A particle in a convex octagon

The vertices are A(2, 0), B(4, 0), C(7, 2), D(7, 5), E(3, 7), F(2, 6), G(0, 3) and H(0, 1). Bound the lowest eigenvalue λ of the continuum −∇² with hard walls.

Bounds are rounded outwards (lower ones down, upper ones up), and mean energies are rounded up. Gaps and errors come from the printed bounds.

Each side has a linear function d that vanishes on it, and a point's distance from it is d/|∇d|.

side | function | length | value at (4, 3) | length/distance
AB | d₁ = y | 2 | 3 | 2/3
BC | d₂ = 3y + 8 − 2x | √13 | 9 | 13/9
CD | d₃ = 7 − x | 3 | 3 | 1
DE | d₄ = 17 − x − 2y | 2√5 | 7 | 10/7
EF | d₅ = x + 4 − y | √2 | 5 | 2/5
FG | d₆ = 3x + 6 − 2y | √13 | 12 | 13/12
GH | d₇ = x | 2 | 4 | 1/2
HA | d₈ = x + 2y − 2 | √5 | 8 | 5/8

The area is S = 35.5, the perimeter P = 22.334, and the last column adds up to Q = 7.1480. As 8d₂ + 5d₄ + 7d₆ = 191, the inradius is R ≤ 191/(8√13 + 5√5 + 7√13) ≤ 2.927. With j = 2.4048255… the first zero of J₀, the classical inequalities for convex regions give:

name | inequality | bound
Hersch | λ ≥ (π/2R)² | 0.2880
Makai | λ ≥ (πP/4S)² | 0.2441
Faber–Krahn | λ ≥ πj²/S | 0.5117
Pólya–Szegő | λ ≤ j²Q/2S | 0.5823
Pólya | λ ≤ (πP/2S)² | 0.9766

Next, |∇ψ|² = (1/13)(2∂xψ + 3∂yψ)² + (1/13)(3∂xψ − 2∂yψ)². The longest chords in these directions are (15/8)×(2, 3) (between H and (15/4, 53/8)) and (23/13)×(3, −2) (between C and (22/13, 72/13)). On a chord t×v, the squared derivative along v costs at least π²/t², so λ ≥ π²(64/2925 + 13/529) ≥ 0.4584.

Barta's bound is the infimum of −∇²φ/φ for a positive φ. With φ = d₁^0.3 d₂^0.7 d₃^0.5 d₄^0.8 d₅^0.4 d₆^0.6 d₇^0.4 d₈^0.6 that ratio is

0.21/d₁² + 2.73/d₂² + 0.25/d₃² + 0.8/d₄² + 0.48/d₅² + 3.12/d₆² + 0.24/d₇² + 1.2/d₈² − 1.26/(d₁d₂) + 0.96/(d₁d₄) + 0.24/(d₁d₅) + 0.72/(d₁d₆) − 0.72/(d₁d₈) − 1.4/(d₂d₃) + 4.48/(d₂d₄) + 2.8/(d₂d₅) + 10.08/(d₂d₆) + 1.12/(d₂d₇) − 3.36/(d₂d₈) − 0.8/(d₃d₄) + 0.4/(d₃d₅) + 1.8/(d₃d₆) + 0.4/(d₃d₇) + 0.6/(d₃d₈) − 0.64/(d₄d₅) − 0.96/(d₄d₆) + 0.64/(d₄d₇) + 4.8/(d₄d₈) − 2.4/(d₅d₆) − 0.32/(d₅d₇) + 0.48/(d₅d₈) − 1.44/(d₆d₇) + 0.72/(d₆d₈) − 0.48/(d₇d₈).

Exact Bernstein coefficients on 23 triangles show it to be at least 0.423. At (3.3, 3.1), where d = (3.1, 10.7, 3.7, 7.5, 4.2, 9.7, 3.3, 7.5), it is 0.4243. This bound is below Faber–Krahn's.

Crouzeix–Raviart elements prove λ₂ ≥ 1.21, so Temple's bound is mean − variance/(1.21 − mean). The trial states are d₁d₂d₃d₄d₅d₆d₇d₈ times a polynomial. The mean energy and variance below belong to the polynomial that is best for Temple, and Rayleigh's upper bound has its own.

degree | terms | mean | variance | Temple | Rayleigh | gap/Rayleigh | time
0 | 1 | 0.6723 | 0.21052 | 0.2807 | 0.6723 | 58% | 10 ms
1 | 3 | 0.6620 | 0.20317 | 0.2912 | 0.6190 | 53% | 10 ms
2 | 6 | 0.65221 | 0.18481 | 0.3208 | 0.5752 | 44% | 10 ms
4 | 15 | 0.6780 | 0.15641 | 0.3839 | 0.5510 | 30% | 20 ms
6 | 28 | 0.67961 | 0.14231 | 0.4112 | 0.5429 | 24% | 40 ms
8 | 45 | 0.6740 | 0.1305 | 0.4305 | 0.5402 | 20% | 70 ms

Lehmann–Goerisch with 1101 quintic finite-element functions gives 0.5382234 ≤ λ ≤ 0.5382239. Measured from the latter, Temple's error at degree 8 is about 55 times Rayleigh's. At F, with 168.7°, ψ grows as r^1.07, but these polynomials as r².